An electron in a layer with an electric field: hypervirial bounds

In effective atomic units, H = −½ d²/dz² + z acts in the 1D continuum region 0 < z < 3, with ψ = 0 on both walls. The electric force is 1, towards the left wall. Use moments of the density to locate E, the lowest level, and its force on the wall at z = R = 3, meaning −∂E/∂R at fixed potential.

Bounds, including intermediate ones, are rounded outwards (lower ones down, upper ones up), and the e at which the search starts is rounded down. Gaps come from the printed numbers.

With z = 3x and e = 18E, u = ψ obeys −u″ + Qu = eu, where Q = 54x. Let ∫u² dx = 1 and w = u′(1)². For g(0) = 0, the commutator with g∂ + ∂g gives ⟨Dg⟩ = g(1)w, where Dg = ½g‴ + 2(e − Q)g′ − Q′g. So
  g = x: w = 2e − 162⟨x⟩
  g = x²: w = 4e⟨x⟩ − 270⟨x²⟩
  g = x³: w = 6e⟨x²⟩ + 3 − 378⟨x³⟩
  g = x⁴: w = 8e⟨x³⟩ + 12⟨x⟩ − 486⟨x⁴⟩
  g = x⁵: w = 10e⟨x⁴⟩ + 30⟨x²⟩ − 594⟨x⁵⟩
  g = x⁶: w = 12e⟨x⁵⟩ + 60⟨x³⟩ − 702⟨x⁶⟩
  g = x⁷: w = 14e⟨x⁶⟩ + 105⟨x⁴⟩ − 810⟨x⁷⟩
If Dg > 0 inside and g(1) ≤ 0, the two sides have opposite signs, so no level has that e. Dg is linear in e, so checking two energies excludes all between. The windows below are placed knowing the levels, from local-energy bounds.

Since z ≥ 0, and the lowest level without it is at least 0.5483, E ≥ 0.5483. The search therefore starts at e = 9.

g = 2x − 11x² + 7x³ has g(1) = −2 and
  Dg = e(4 − 44x + 42x²) + 21 − 324x + 2970x² − 2646x³.
At e = 9 that is 57 − 720x + 3348x² − 2646x³, which stays above 14 on 0 < x < 1, coming closest near x = 0.13.
At e = 16 that is 85 − 1028x + 3642x² − 2646x³, which stays above 2.4 on 0 < x < 1, coming closest near x = 0.17.
This excludes 9 ≤ e ≤ 16.

g = 2x − 12x² + 19x³ − 10x⁴ has g(1) = −1 and
  Dg = e(4 − 48x + 114x² − 80x³) + 57 − 444x + 3240x² − 7182x³ + 4860x⁴.
At e = 16 that is 121 − 1212x + 5064x² − 8462x³ + 4860x⁴, which stays above 16 on 0 < x < 1, coming closest near x = 0.66.
At e = 24 that is 153 − 1596x + 5976x² − 9102x³ + 4860x⁴, which stays above 4.2 on 0 < x < 1, coming closest near x = 0.26.
This excludes 16 ≤ e ≤ 24.

g = 4x − 20x² + 88x⁴ − 126x⁵ + 53x⁶ has g(1) = −1 and
  Dg = e(8 − 80x + 704x³ − 1260x⁴ + 636x⁵) + 408x + 1620x² + 3180x³ − 42768x⁴ + 74844x⁵ − 37206x⁶.
At e = 24 that is 192 − 1512x + 1620x² + 20076x³ − 73008x⁴ + 90108x⁵ − 37206x⁶, which stays above 12 on 0 < x < 1, coming closest near x = 0.58.
At e = 28 that is 224 − 1832x + 1620x² + 22892x³ − 78048x⁴ + 92652x⁵ − 37206x⁶, which stays above 1.4 on 0 < x < 1, coming closest near x = 0.26.
This excludes 24 ≤ e ≤ 28.

g = x − 64x² + 441x³ − 1152x⁴ + 1440x⁵ − 876x⁶ + 210x⁷ has g(1) = 0 and
  Dg = e(2 − 256x + 2646x² − 9216x³ + 14400x⁴ − 10512x⁵ + 2940x⁶) + 1323 − 13986x + 60480x² − 219258x³ + 581922x⁴ − 855360x⁵ + 614952x⁶ − 170100x⁷.
At e = 44 that is 1411 − 25250x + 176904x² − 624762x³ + 1215522x⁴ − 1317888x⁵ + 744312x⁶ − 170100x⁷, which stays above 3.5 on 0 < x < 1, coming closest near x = 0.51.
At e = 47 that is 1417 − 26018x + 184842x² − 652410x³ + 1258722x⁴ − 1349424x⁵ + 753132x⁶ − 170100x⁷, which stays above 1.1 on 0 < x < 1, coming closest near x = 0.55.
This excludes 44 ≤ e ≤ 47.

Local-energy bounds show that the lowest level is the only one between e = 28 and 44, with the next Δ ≈ 33.4 higher. For each degree of g, linear programs extend chains of excluded windows inwards from those two values until the steps become small, each aimed part of the way to the known level and checked exactly. On what is left, any g with g(1) = 1 puts w between the extremes of Dg.
degree | new windows | e ≥ | e ≤ | gap/Δ | w ≥ | w ≤ | seconds
4 | 0 | 28 | 44 | 0.48 | 0 | 15 | 0.05
6 | 2 | 29 | 44 | 0.45 | 0 | 12 | 0.1
8 | 9 | 31.4 | 36.5 | 0.15 | 1.6 | 5.8 | 0.2
10 | 12 | 33.70 | 34.02 | 0.0096 | 3.89 | 4.10 | 0.3
12 | 12 | 33.820 | 33.854 | 0.0010 | 3.986 | 4.003 | 0.4
14 | 9 | 33.8304 | 33.8390 | 2.6e-4 | 3.9918 | 3.9972 | 0.5
16 | 18 | 33.83584 | 33.83601 | 5.1e-6 | 3.99523 | 3.99535 | 0.7
The best of these give 1.8797688 ≤ E ≤ 1.8797784, and the force w/(2R³) = w/54 lies between 0.0739857 and 0.0739880.

The eigenfunction has e ≈ 33.836, ⟨x⟩ ≈ 0.39307 and ⟨x²⟩ ≈ 0.18224 (uncertified), so the first relation reads w ≈ 67.672 − 63.677 ≈ 4.00.